Temple and Schur bounds for Ni₄ as a triangle with a dangling site

All 4 sites are Ni²⁺ (s = 1). H = Σ J Sᵢ·Sⱼ over 4 bonds (model values, cm⁻¹):
J = 12 on 2–3
J = 10 on 1–2
J = 9 on 1–3
J = −4 on 3–4
Bound E(S), the lowest energy of total spin S, and find the ground state's spin.

Bounds are rounded outwards (lower ones down, upper ones up), and the squared elements w and the terms of Schur's sum are rounded up. Errors and differences come from the printed numbers.

With S(…) summing spins, H is H₀ = 12 S₂·S₃ + 9 S₁·S(2,3) plus V = S₁·S₂ − 4 S₃·S₄. If S(2,3) and S(1,2,3) have spins a and b, H₀ has Kambe's levels ε = 1.5 a(a+1) + 4.5 b(b+1) − 33. Piece by piece,
  S₁·S₂ ≥ −1×(1 + 1) = −2
  −4 S₃·S₄ ≥ −4×1×1 = −4
So V ≥ −2 − 4 = −6.

By Weyl, a sector's nth level is at least its nth ε − 6; ρ is this bound for n = 2. Its first Kambe state has ⟨H⟩ = η ≥ E, where each bond of V adds J × projection factors × the dot product of the groups it joins. V's squared elements w to other states follow from 6j symbols, and only nonzero ones are listed. Temple gives E ≥ η − Σw/(ρ − η) if η < ρ. The Schur complement gives E ≥ L if L < ρ and Σ w/(ε − 6 − L) ≤ η − L.

S = 1, 6 multiplets: (a, b) = (1, 0) at ε = −30, (0, 1) at −24, (1, 1) at −21, (2, 1) at −15, …
  η = −30 + 1×(1/2)×(−2) + 0 = −31, and ρ = −30.
  To (0, 1) at −24: w = 4²×4/9 < 7.112
  To (1, 1) at −21: w = 4²×1/3 < 5.334
  To (2, 1) at −15: w = 4²×5/9 < 8.889
  Temple: E ≥ −31 − 21.335/1 ≥ −52.34, worse than Weyl's −36.
  Schur: L = −34.15 works, as 7.112/4.15 + 5.334/7.15 + 8.889/13.15 ≤ 1.714 + 0.747 + 0.676 = 3.137 ≤ 3.15.

S = 0, 3 multiplets: (a, b) = (0, 1) at ε = −24, (1, 1) at −21, (2, 1) at −15.
  η = −24 + 0 + 0 = −24, and ρ = −27.
  To (1, 1) at −21: w = (1 − 4)²×4/3 = 12
  Temple fails, as η ≥ ρ.
  Schur: L = −29.28 works, as 12/2.28 ≤ 5.264 ≤ 5.28.

S = 2, 6 multiplets: (a, b) = (0, 1) at ε = −24, (1, 1) at −21, (2, 1) at −15, (1, 2) at −3, …
  η = −24 + 0 + 0 = −24, and ρ = −27.
  To (1, 1) at −21: w = (2×1 + 4)²×1/3 = 12
  To (1, 2) at −3: w = 4²×1 = 16
  Temple fails, as η ≥ ρ.
  Schur: L = −29.53 works, as 12/2.53 + 16/20.53 ≤ 4.744 + 0.78 = 5.524 ≤ 5.53.

Diagonalization certifies −32.6619 ≤ E(1) ≤ −32.6618. Errors from that upper end, relative to η − E ≈ −31 + 32.6618 = 1.6618, with Schur and Ritz keeping the lowest Kambe states exactly:
  Weyl: ≥ −36 (201%)
  Temple: ≥ −52.34 (1184%)
  1 state: ≥ −34.15 (90%), ≤ −31 (100%)
  2 states: ≥ −33.18 (31%), ≤ −31.90 (46%)
  3 states: ≥ −32.94 (17%), ≤ −32.19 (28%)
  5 states: ≥ −32.6652 (0.20%), ≤ −32.6528 (0.54%)
Second-order perturbation theory, −31 − 7.112/6 − 5.334/9 − 8.889/15 ≈ −33.37, is too low by 43% of η − E.

For other spins Weyl gives E(3) ≥ −9 from (1, 2), E(4) ≥ 24 from (2, 3). So S = 1 is lowest, by between −29.53 + 32.6618 = 3.1318 and −24 + 32.6619 = 8.6619 cm⁻¹.